Bounds on the lowest ²Σ⁺ and ⁴Σ⁺ levels of three electrons on three charges 3/2 (line with spacings R and 2R, R = 1 bohr)

Three electrons move in the continuum around fixed point charges: X(1), X(2) and X(3) lie on a line in that order, with spacings R and 2R, where R = 1. In atomic units Ĥ = h₁ + h₂ + h₃ + 1/r₁₂ + 1/r₁₃ + 1/r₂₃, with h = −∇²/2 − (3/2)/r_X(1) − (3/2)/r_X(2) − (3/2)/r_X(3). Energies omit the Coulomb energy among the centres, (9/4)/1 + (9/4)/2 + (9/4)/3 = 4.125. The point group is C∞v, of whose rotations about the z axis only multiples of 45° are used to sort the states. In each of the sectors ²Σ⁺ (totally symmetric) and ⁴Σ⁺, the levels are E₀ ≤ E₁ ≤ …, with each multiplet counted once. Enclose E₀.

Bounds are rounded outwards (lower ones and ρ down, upper ones up). Percentage gaps come from the printed numbers.

The simplest bound unites the centres. With the hydrogen-like g_A = −∇²/2 − 4.5/r_A, h = (1/3)g_X(1) + (1/3)g_X(2) + (1/3)g_X(3), so dropping the repulsion and filling each g's shells gives at least −22.78125 for doublets (1s² 2s) and −15.1875 for quartets (1s 2s 2p). The states of h below −0.485 are counted by the eigenvalues above 1 of its Birman–Schwinger kernel. Expanding that in 1518 Sturmians, with a bound on the rest, shows that eigenvalue number 31 is at most 0.986, so there are only 30: 10×σ + 6×π + 3×δ + φ. Gaussian orbitals |i⟩ approximate those, and 5×σ + 3×π + δ more allow for correlation. Bounds on their residuals prove h ≥ Σ eᵢ|i⟩⟨i| − 0.485(1 − P), where P projects on all 43. These are the main ones used below, with their radius about the centre of charge, their mean inverse distance from each kind of centre (which shows where they sit) and their e:

orbital | √⟨r²⟩ | ⟨1/r_X(1)⟩ | ⟨1/r_X(2)⟩ | ⟨1/r_X(3)⟩ | e
1σ | 1.15 | 1.37 | 1.57 | 0.44 | −3.446
2σ | 1.72 | 0.61 | 0.64 | 1.30 | −2.435
3σ | 1.85 | 0.97 | 0.97 | 0.75 | −1.845
1π | 1.94 | 0.60 | 0.68 | 0.43 | −1.594
4σ | 2.6 | 0.52 | 0.55 | 0.41 | −1.289
5σ | 3.5 | 0.34 | 0.36 | 0.45 | −1.020
1δ | 3.1 | 0.36 | 0.39 | 0.32 | −0.918
6σ | 4.1 | 0.39 | 0.41 | 0.32 | −0.839
1φ | 4.7 | 0.24 | 0.25 | 0.23 | −0.578

Without repulsion a configuration has its bare energy, the sum of its e. Bazley's projection restores part of the repulsion: by Cauchy–Schwarz, 1/r₁₂ is at least the operator that is (Q r₁₂ Q)⁻¹ on a set Q of orbital pairs and 0 elsewhere. One use of it is to split Ĥ into pairs, as half the sum of hᵢ + hⱼ + 2/rᵢⱼ. Each term is then above −4.996 (³Σ⁺) as a triplet and −5.183 (¹Σ⁺) as a singlet. That gives (3/4)(−4.996 − 5.183) ≥ −7.635 for doublets, which have on average 3/2 pairs of each kind, and (3/2)(−4.996) ≥ −7.494 for quartets, whose three pairs are all triplets. With the three projected repulsions kept together, a state with an electron outside P is only known to lie above the other two electrons' bound plus that electron's −0.485. That is a ceiling on the bounds, at −5.937 − 0.485 = −6.422 for doublets and −5.420 − 0.485 = −5.905 for quartets. With all pairs in Q, the sectors with the lowest bounds are:

sector | lowest configuration | bare | configurations | E₀ ≥
²Σ⁺ | (1σ)² 2σ | −3.446 − 3.446 − 2.435 = −9.327 | 2990 | −7.427
²Π | (1σ)² 1π | −3.446 − 3.446 − 1.594 = −8.486 | 4382 | −6.567
²Δ | (1σ)² 1δ | −3.446 − 3.446 − 0.918 = −7.810 | 3284 | ceiling
²Φ | (1σ)² 1φ | −3.446 − 3.446 − 0.578 = −7.470 | 2238 | ceiling
²Σ⁻ | 1σ (1π)² | −3.446 − 1.594 − 1.594 = −6.634 | 1870 | ceiling
⁴Σ⁺ | 1σ 2σ 3σ | −3.446 − 2.435 − 1.845 = −7.726 | 1265 | −6.285
⁴Π | 1σ 2σ 1π | −3.446 − 2.435 − 1.594 = −7.475 | 2070 | −6.112
⁴Δ | 1σ 2σ 1δ | −3.446 − 2.435 − 0.918 = −6.799 | 1523 | ceiling
⁴Σ⁻ | 1σ (1π)² | −3.446 − 1.594 − 1.594 = −6.634 | 1020 | ceiling
⁴Φ | 1σ 2σ 1φ | −3.446 − 2.435 − 0.578 = −6.459 | 1030 | ceiling

The next bare energies in ²Σ⁺ are (1σ)² 3σ at −8.737, 1σ (2σ)² at −8.316 and (1σ)² 4σ at −8.181. The next bare energies in ⁴Σ⁺ are 1σ 2σ 4σ at −7.170, 1σ 2σ 5σ at −6.901 and 1σ 2σ 6σ at −6.720. With Q limited to pairs of the lowest orbitals (19 s in all), the ceiling and the first two levels' bounds are:

orbitals | ²Σ⁺ ceiling | E₀ ≥ | E₁ ≥ | ⁴Σ⁺ ceiling | E₀ ≥ | E₁ ≥
2 | −6.528 | −7.889 | −7.571 | −5.938 | −7.299 | −6.743
3 | −6.509 | −7.550 | −7.314 | −5.921 | −6.726 | −6.457
5 | −6.504 | −7.544 | −7.309 | −5.921 | −6.726 | −6.457
8 | −6.488 | −7.525 | −7.024 | −5.920 | −6.456 | −6.371
12 | −6.483 | −7.512 | −6.752 | −5.915 | −6.352 | −6.176
18 | −6.478 | −7.505 | −6.744 | −5.914 | −6.342 | −6.009
30 | −6.474 | −7.499 | −6.737 | −5.913 | −6.336 | −6.002
36 | −6.457 | −7.473 | −6.710 | −5.910 | −6.314 | −5.990
43 | −6.422 | −7.427 | −6.674 | −5.905 | −6.285 | −5.980

For a normalized ψ of K symmetrized correlated Gaussians, λ = ⟨Ĥ⟩ is an upper bound and r = (Ĥ − λ)ψ is the residual. If λ < ρ ≤ E₁, then (Ĥ − E₀)(Ĥ − ρ) ≥ 0, which gives Temple's E₀ ≥ λ − ‖r‖²/(ρ − λ). Even with half its kinetic energy, h is certified to stay above −5. So with T the electrons' kinetic energy and any s > 0, Ĥ + c ≥ (T + s)/2 for c = 15 + s/2. Dividing the product by Ĥ + c discounts the residual's short wavelengths, and gives the weighted bound E₀ ≥ λ − μ(ρ + c)/(ρ − λ) for a certified μ ≥ 2⟨r|(T + s)⁻¹|r⟩. Both norms are rounded up far enough to cover the rounding of λ.

²Σ⁺ has ρ = −6.674, s = 5 and c = 17.5:

K | λ | ‖r‖² | μ | Temple's bound | weighted bound | seconds
4 | −7.222 | 5.82 | 0.195 | −17.9 | −11.075 | 0.1
8 | −7.287 | 4.02 | 0.0863 | −13.85 | −8.812 | 0.3
16 | −7.333 | 3.26 | 0.0436 | −12.28 | −8.050 | 0.6
32 | −7.349 | 2.11 | 0.0171 | −10.48 | −7.624 | 1.8
64 | −7.3564 | 1.16 | 0.00554 | −9.06 | −7.4443 | 5.8
128 | −7.3586 | 0.648 | 0.00135 | −8.306 | −7.3800 | 24
256 | −7.35920 | 0.331 | 0.000318 | −7.843 | −7.36423 | 94

In the last row ρ − λ = 0.68520, so the weighted bound subtracts 0.000318·10.826/0.68520 ≤ 0.00503.

⁴Σ⁺ has ρ = −5.98, s = 5 and c = 17.5:

K | λ | ‖r‖² | μ | Temple's bound | weighted bound | seconds
4 | −6.038 | 5.58 | 0.232 | −102.3 | −52.118 | 0.1
8 | −6.156 | 4.25 | 0.126 | −30.4 | −14.404 | 0.3
16 | −6.219 | 3.19 | 0.0538 | −19.6 | −8.813 | 0.7
32 | −6.245 | 2.12 | 0.0212 | −14.25 | −7.167 | 2.2
64 | −6.255 | 1.34 | 0.00757 | −11.13 | −6.573 | 6.6
128 | −6.2588 | 0.714 | 0.00176 | −8.82 | −6.3316 | 26
256 | −6.2596 | 0.380 | 0.000407 | −7.62 | −6.2764 | 95

In the last row ρ − λ = 0.2796, so the weighted bound subtracts 0.000407·11.52/0.2796 ≤ 0.0168.

Here are the lower bounds together. In brackets is each one's gap to the best upper bound, relative to the ionization energy (the ion's ground energy, from a separate trial function, less this level's upper bound: −5.886 + 7.359 = 1.473 for ²Σ⁺) and the mean electron repulsion (1.367 for ⁴Σ⁺).

method | ²Σ⁺ | ⁴Σ⁺
united centres | −22.782 (1047%) | −15.188 (653%)
bare | −9.327 (134%) | −7.726 (107%)
pairs | −7.635 (19%) | −7.494 (90%)
Bazley, 43 orbitals | −7.427 (4.6%) | −6.285 (1.9%)
Temple | −7.843 (33%) | −7.62 (100%)
weighted | −7.36423 (0.34%) | −6.2764 (1.2%)
E₀ ∈ | [−7.36423, −7.35920] | [−6.2764, −6.2596]

⁴Σ⁺ − ²Σ⁺ is in [1.08280, 1.10463], and the first row whose bound on ⁴Σ⁺ proves that order is "Bazley, 43 orbitals". Adding 4.125 for the centres puts ²Σ⁺ above −3.240, at least 0.135 above separated centres with one 1s electron on a charge 3/2, one 1s electron on another charge 3/2 and one 1s electron on another charge 3/2 (−9/8 − 9/8 − 9/8 = −3.375). Adding 4.125 for the centres puts ⁴Σ⁺ above −2.152, at least 1.223 above separated centres with one 1s electron on a charge 3/2, one 1s electron on another charge 3/2 and one 1s electron on another charge 3/2. The lowest doublet is ²Σ⁺, as the same methods give ²Π ≥ −6.567 and at least −6.422 in every other sector. The lowest quartet is ⁴Σ⁺, as the same methods give ⁴Π ≥ −6.112 and at least −5.905 in every other sector. The last trial functions have these means, which are not bounds (Σ runs over the electrons or their pairs, and equivalent centres are averaged):

state | kinetic energy | r₁₂ | Σ1/rᵢⱼ | Σ1/r_X(1) | Σ1/r_X(2) | Σ1/r_X(3)
²Σ⁺ | 3.989 | 2.25 | 1.779 | 3.084 | 3.316 | 2.352
⁴Σ⁺ | 4.427 | 2.67 | 1.367 | 2.718 | 2.939 | 2.379